Effective mass along ∇x from the ground state's density, in a face-centred cubic lattice with space group F4₁32

In the infinite continuum, H = −∇² + (∇²√ρ)/√ρ has ground state √ρ, where

ρ = 1 + 0.3 C₁ − 0.2 C₂
C₁ = cos x cos y cos z + sin x sin y sin z
C₂ = cos 4x cos 2y − cos 4x cos 2z + cyclic

For small k along ∇x the lowest band is φ|k|². Bound φ = m/m*, which is also a mean-field condensate's superfluid fraction at this density. “+ cyclic” adds the two images, under x → y → z → x, of all the terms before it in its sum.

Bounds and percentage ranges are rounded outwards (lower limits down, upper ones up). Percentages come from the printed numbers.

For periodic u, the state √ρ exp(iκ(x + u)) has energy κ²J, where J = ⟨ρ|∇(x + u)|²⟩ is a mean over the cell. The best u is exact to order κ², so φ = min J. Subdividing the cell proves 0.19 ≤ ρ ≤ 1.81, so φ ≥ 0.19. By Cauchy–Schwarz, any conserved current also gives a lower bound. A uniform one gives φ ≥ 1/⟨1/ρ⟩ ≥ 0.89, and straight streamlines (Leggett) the mean of each line's harmonic mean, φ ≥ 0.92. At fixed x, ρ averages to 1, so no u(x) improves on φ ≤ 1.

Any u has a residual r = ∇·ρ∇(x + u), and correcting it would lower J by exactly ⟨r (−∇·ρ∇)⁻¹ r⟩. Replacing ρ there by its extremes puts the minimum between J − R/0.19 and J − R/1.81, where R = ⟨r (−∇²)⁻¹ r⟩. These 29 waves are needed, with −∇²f = tf:

wave | t | mean square
f₁ = cos x sin y sin z − sin x cos y cos z | 3 | 1/4
f₂ = sin 4x cos 2y − sin 4x cos 2z | 20 | 1/2
f₃ = sin 2x cos 4y − sin 2x cos 4z | 20 | 1/2
f₄ = sin 2x cos 2y + sin 2x cos 2z | 8 | 1/2
f₅ = cos x sin 3y sin z + sin x cos y cos 3z | 11 | 1/4
f₆ = sin x cos 3y cos z + cos x sin y sin 3z | 11 | 1/4
f₇ = cos 2x sin 2y sin 2z | 12 | 1/8
f₈ = cos 3x sin 3y sin z − sin 3x cos y cos 3z | 19 | 1/4
f₉ = sin 3x cos 3y cos z − cos 3x sin y sin 3z | 19 | 1/4
f₁₀ = sin 4x cos 2y cos 2z | 24 | 1/8
f₁₁ = sin 2x cos 4y cos 2z + sin 2x cos 2y cos 4z | 24 | 1/4
f₁₂ = cos x sin 5y sin z − sin x cos y cos 5z | 27 | 1/4
f₁₃ = sin x cos 5y cos z − cos x sin y sin 5z | 27 | 1/4
f₁₄ = sin 4x cos 4y + sin 4x cos 4z | 32 | 1/2
f₁₅ = cos 5x sin 3y sin z + sin 5x cos y cos 3z | 35 | 1/4
f₁₆ = sin 5x cos 3y cos z + cos 5x sin y sin 3z | 35 | 1/4
f₁₇ = cos 3x sin 5y sin z + sin 3x cos y cos 5z | 35 | 1/4
f₁₈ = sin 3x cos 5y cos z + cos 3x sin y sin 5z | 35 | 1/4
f₁₉ = cos x sin 5y sin 3z + sin x cos 3y cos 5z | 35 | 1/4
f₂₀ = sin x cos 5y cos 3z + cos x sin 3y sin 5z | 35 | 1/4
f₂₁ = sin 6x cos 2y + sin 6x cos 2z | 40 | 1/2
f₂₂ = sin 2x cos 6y + sin 2x cos 6z | 40 | 1/2
f₂₃ = sin 4x cos 4y cos 4z | 48 | 1/8
f₂₄ = sin 6x cos 4y cos 2z + sin 6x cos 2y cos 4z | 56 | 1/4
f₂₅ = sin 4x cos 6y cos 2z + sin 4x cos 2y cos 6z | 56 | 1/4
f₂₆ = sin 8x | 64 | 1/2
f₂₇ = sin 8x cos 2y cos 2z | 72 | 1/8
f₂₈ = sin 6x cos 6y + sin 6x cos 6z | 72 | 1/2
f₂₉ = sin 8x cos 4y + sin 8x cos 4z | 80 | 1/2

∇x·∇C₁ = f₁ and ∇x·∇C₂ = −4 f₂ + 2 f₃. So u = 0 has r = 0.3 f₁ + 0.8 f₂ − 0.4 f₃ and R = 0.3²×(1/4)/3 + 0.8²×(1/2)/20 + 0.4²×(1/2)/20 ≈ 0.02750, giving 0.855 ≤ φ ≤ 0.985, which gains nothing from below. Next vary u in f₁ and f₂.

−∇·(C₁∇f₁) = −f₄ + (3/2) f₇
−∇·(C₂∇f₁) = −(3/2) f₅ + (3/2) f₆ + (1/2) f₈ + (1/2) f₉ − (5/2) f₁₂ − (5/2) f₁₃ + (9/4) f₁₅ − (9/4) f₁₆ − (9/4) f₁₇ + (9/4) f₁₈ + (9/4) f₁₉ − (9/4) f₂₀
−∇·(C₁∇f₂) = (9/2) f₈ + (9/2) f₉ − (13/2) f₁₅ + (13/2) f₁₆
−∇·(C₂∇f₂) = −f₄ + 12 f₁₀ + 6 f₁₁ − 8 f₁₄ − 5 f₂₁ − 5 f₂₂ − 24 f₂₃ + 14 f₂₄ + 14 f₂₅ + 16 f₂₆ − 36 f₂₇ − 9 f₂₈ + 10 f₂₉

With coefficients c₁ and c₂, J = 1 − 0.15 c₁ − 0.8 c₂ + 0.75 c₁² + 10 c₂². Near its minimum, u = 0.1 f₁ + 0.04 f₂ has J ≈ 0.9765 and
r = −0.4 f₃ + 0.022 f₄ − 0.03 f₅ + 0.03 f₆ − 0.045 f₇ − 0.044 f₈ − 0.044 f₉ + 0.096 f₁₀ + 0.048 f₁₁ − 0.05 f₁₂ − 0.05 f₁₃ − 0.064 f₁₄ + 0.123 f₁₅ − 0.123 f₁₆ − 0.045 f₁₇ + 0.045 f₁₈ + 0.045 f₁₉ − 0.045 f₂₀ − 0.04 f₂₁ − 0.04 f₂₂ − 0.192 f₂₃ + 0.112 f₂₄ + 0.112 f₂₅ + 0.128 f₂₆ − 0.288 f₂₇ − 0.072 f₂₈ + 0.08 f₂₉.
Then R ≈ 0.00520 (its largest parts being 77% from f₃, 2.8% from f₂₇ and 2.5% from f₂₆), so 0.949 ≤ φ ≤ 0.974. The best u has the symmetry of ∇x·∇ρ, and all such waves up to a cutoff give:

symmetrized waves in u | J ≤ | φ ≥ | φ ≤ | width/(1 − φ) | time
13 with t ≤ 20 | 0.9724 | 0.9650 | 0.9716 | 22% | 1 ms
30 with t ≤ 36 | 0.9719 | 0.9668 | 0.9713 | 15% | 1 ms
68 with t ≤ 67 | 0.9712 | 0.9690 | 0.9710 | 6.8% | 1 ms
152 with t ≤ 108 | 0.97074 | 0.97036 | 0.97070 | 1.2% | 2 ms
338 with t ≤ 187 | 0.970644 | 0.970606 | 0.970640 | 0.12% | 6 ms

So 1.030248 ≤ m*/m ≤ 1.030285. Second order in ρ − 1 gives 1 − 0.02750, which is provably too high, by 6.3% to 6.5% of 1 − φ.

Changing the modulation gives:

ρ | second order | certified φ
1 + 0.15 C₁ − 0.1 C₂ | 0.9931 | [0.9930, 0.9931]
1 − 0.2 C₂ | 0.9800 | [0.9787, 0.9788]
1 + 0.3 C₁ | 0.9925 | [0.9924, 0.9925]